Heat-bath dynamics of sequences of 4 letters with forbidden neighbours

Each site of an infinite chain holds one of a, b, c, d. There may be no string cb, da or dc. All allowed configurations have equal weight. At rate 1 each site is redrawn given all the others. Bound the generator's gap Δ in equilibrium.

All bounds are rounded outwards (lower ones down, upper ones up). The percentage width comes from the printed bounds, as does the percentage after “at least”, which is rounded down.

Minus the generator is H = Σhᵢ, with projectors hᵢ = 1 − (conditional average over site i). In each context, with a dot for that site, the odds of a:b:c:d are
1:1:1:0 in a·a a·c b·a b·c
1:1:0:1 in a·b b·b
1:1:1:1 in a·d b·d
1:0:1:0 in c·a c·c
1:0:0:1 in c·b
1:0:1:1 in c·d
0:1:0:1 in d·b d·d
Elsewhere its value is forced.
The moves connect all fillings of 2 or more sites, so only constants are invariant.

Path coupling gives Δ ≥ κ if a one-site difference between two copies always heals faster, by κ, than it spreads. The same update rule extends to forbidden configurations, so the copies may pass through those. The difference heals at rate 1, and spreads at the total variation by which it shifts a neighbour's law. When the site beyond is a, b, c, d, that is:
difference | left | right | worst total
a/b | 1/3, 1/3, 1/2, 1/2 | 0, 0, 0, 0 | 1/2
a/c | 0, 0, 0, 0 | 1/3, 1/3, 1/3, 1/4 | 1/3
a/d | 1/4, 1/4, 1/3, 1/2 | 2/3, 1/3, 2/3, 1/2 | 7/6
b/c | 1/3, 1/3, 1/2, 1/2 | 1/3, 1/3, 1/3, 1/4 | 5/6
b/d | 1/4, 1/4, 1/3, 0 | 2/3, 1/3, 2/3, 1/2 | 1
c/d | 1/4, 1/4, 1/3, 1/2 | 1, 1/2, 1, 2/3 | 3/2
So κ = 1 − 3/2 = −1/2, which fails.

H² is H plus anticommutators, and only nearby ones can be negative. They obey {hᵢ,hⱼ} ≥ −c(hᵢ + hⱼ), with c the largest canonical correlation below 1 between the two sites, given the rest. The leading cases, one for each nonzero value:
context | joint weights | c²
a··a | [[1,1,1,0], [1,1,1,0], [1,0,1,0], [0,1,0,0]] | 1/3
a··b | [[1,1,0,1], [1,1,0,1], [1,0,0,1], [0,1,0,1]] | (36x − 1)(6x − 1) = 0, x = 1/6
a··d | [[1,1,1,1], [1,1,1,1], [1,0,1,1], [0,1,0,1]] | 216x² − 48x + 1 = 0, x = (4 + √10)/36
c··a | [[1,1,1,0], [0,0,0,0], [1,0,1,0], [0,1,0,0]] | 1/2
c··b | [[1,1,0,1], [0,0,0,0], [1,0,0,1], [0,1,0,1]] | (36x − 1)(4x − 1) = 0, x = 1/4
c··d | [[1,1,1,1], [0,0,0,0], [1,0,1,1], [0,1,0,1]] | 144x² − 46x + 1 = 0, x = (23 + √385)/144
So c ≤ 0.708: H² ≥ (1 − 2c)H has coefficient −0.416 and fails.

The transfer matrix on a, b, c, d is [[1,1,1,1], [1,1,1,1], [1,0,1,1], [0,1,0,1]]. From x(x³ − 4x² + 3x − 1) = 0 its top eigenvalue is 3.148, with left vector (1, 1.148, 1, 1.466) and right (1, 1, 0.6823, 0.4656). Unrounded, these give P(aa) = 0.090, P(ab) = 0.090, P(ac) = 0.062, P(ad) = 0.042, P(ba) = 0.104, P(bb) = 0.104, P(bc) = 0.071, P(bd) = 0.048, P(ca) = 0.090, P(cc) = 0.062, P(cd) = 0.042, P(db) = 0.133, P(dd) = 0.062.

Upper bounds. A test function Σₓe^(ikx)uₓ gives Δ ≤ f/S, its Dirichlet form over its variance, per site. Below, [w] is 1 where the string w occurs and 0 elsewhere. For u = [d] at k = 0, f sums probability × rate × |change|² over one direction of each move that contributes: a(d→a)b 0.02873 × 1/3 × 1; a(d→a)d 0.01338 × 1/4 × 1; a(d→b)b 0.02873 × 1/3 × 1; a(d→b)d 0.01338 × 1/4 × 1; a(d→c)d 0.01338 × 1/4 × 1; b(d→a)b 0.03298 × 1/3 × 1; b(d→a)d 0.01535 × 1/4 × 1; b(d→b)b 0.03298 × 1/3 × 1; b(d→b)d 0.01535 × 1/4 × 1; b(d→c)d 0.01535 × 1/4 × 1; c(d→a)b 0.02873 × 1/2 × 1; c(d→a)d 0.01338 × 1/3 × 1; c(d→c)d 0.01338 × 1/3 × 1; d(d→b) 0.06171 × 1/2 × 1. S is the Fourier sum of the covariances at all distances, and both come from unrounded values. The best few distinct bounds from each length of string, with k the best multiple of π/2 or π/3 for each u:
u | mean | covariance at distance 0, 1, … | k | S | f | Δ ≤
[d] | 0.194 | 0.157, 0.0240, 0.00147 | 0 | 0.2063 | 0.1168 | 0.567
[a] − [d] | 0.0904 | 0.471, 0.102, 0.0216 | 0 | 0.723 | 0.389 | 0.539
[b] − [c] | 0.133 | 0.503, 0.0771, −0.00439 | 0 | 0.640 | 0.370 | 0.579
[c] − [d] | 0 | 0.389, 0.0813, 0.00956 | 0 | 0.569 | 0.264 | 0.464
[cc] | 0.0617 | 0.0579, 0.0158, 0.00242 | 0 | 0.0945 | 0.0906 | 0.959
[db] | 0.133 | 0.115, −0.0176, −0.00419 | π/3 | 0.1028 | 0.08636 | 0.841
Optimizing u on 2, 3, 4, 5 sites (9, 28, 88, 277 parameters, 0.6 s) gives Δ ≤ 0.3398, 0.3326, 0.33196, 0.33190 at k = 0.

Lower bounds. Let εₘ be the least nonzero level of m consecutive terms with the worst fixed boundary. Terms more than 1 apart commute, so their products are ≥ 0, and ‖h‖ ≤ 1. Squaring the block and adding its translates, as Knabe did, then gives Δ ≥ (mεₘ − 1)/(m − 1). Gosset and Mozgunov's weights j(m + 1 − j) on the terms give (35/32)(ε₅ − 1/7) at m = 5. A semidefinite program also finds a γ for which H² − γH splits into positive m-term pieces and positive distant products, so Δ ≥ γ.
m | largest matrix | εₘ ≥ | that boundary | Knabe | Gosset–Mozgunov | unknowns in the program | γ | seconds
2 | 13 | 0.2928 | c…a | none | none | 38 | 0.261 | 0.1
3 | 41 | 0.2970 | c…a | none | none | 514 | 0.3253 | 0.4
4 | 129 | 0.3065 | c…a | 0.0753 | 0.126 | 5527 | 0.33138 | 28
5 | 406 | 0.3132 | c…a | 0.1415 | 0.186 | – | not run | 0.5

So 0.33138 ≤ Δ ≤ 0.33190, a width of 0.16% of the upper bound. The level ε₅ ≤ 0.3133, with 13, 27, 27, 23, 10% of its energy on successive terms (averaged over its degenerate states), lies at least 5.4% below Δ: the ends put it inside the bulk gap.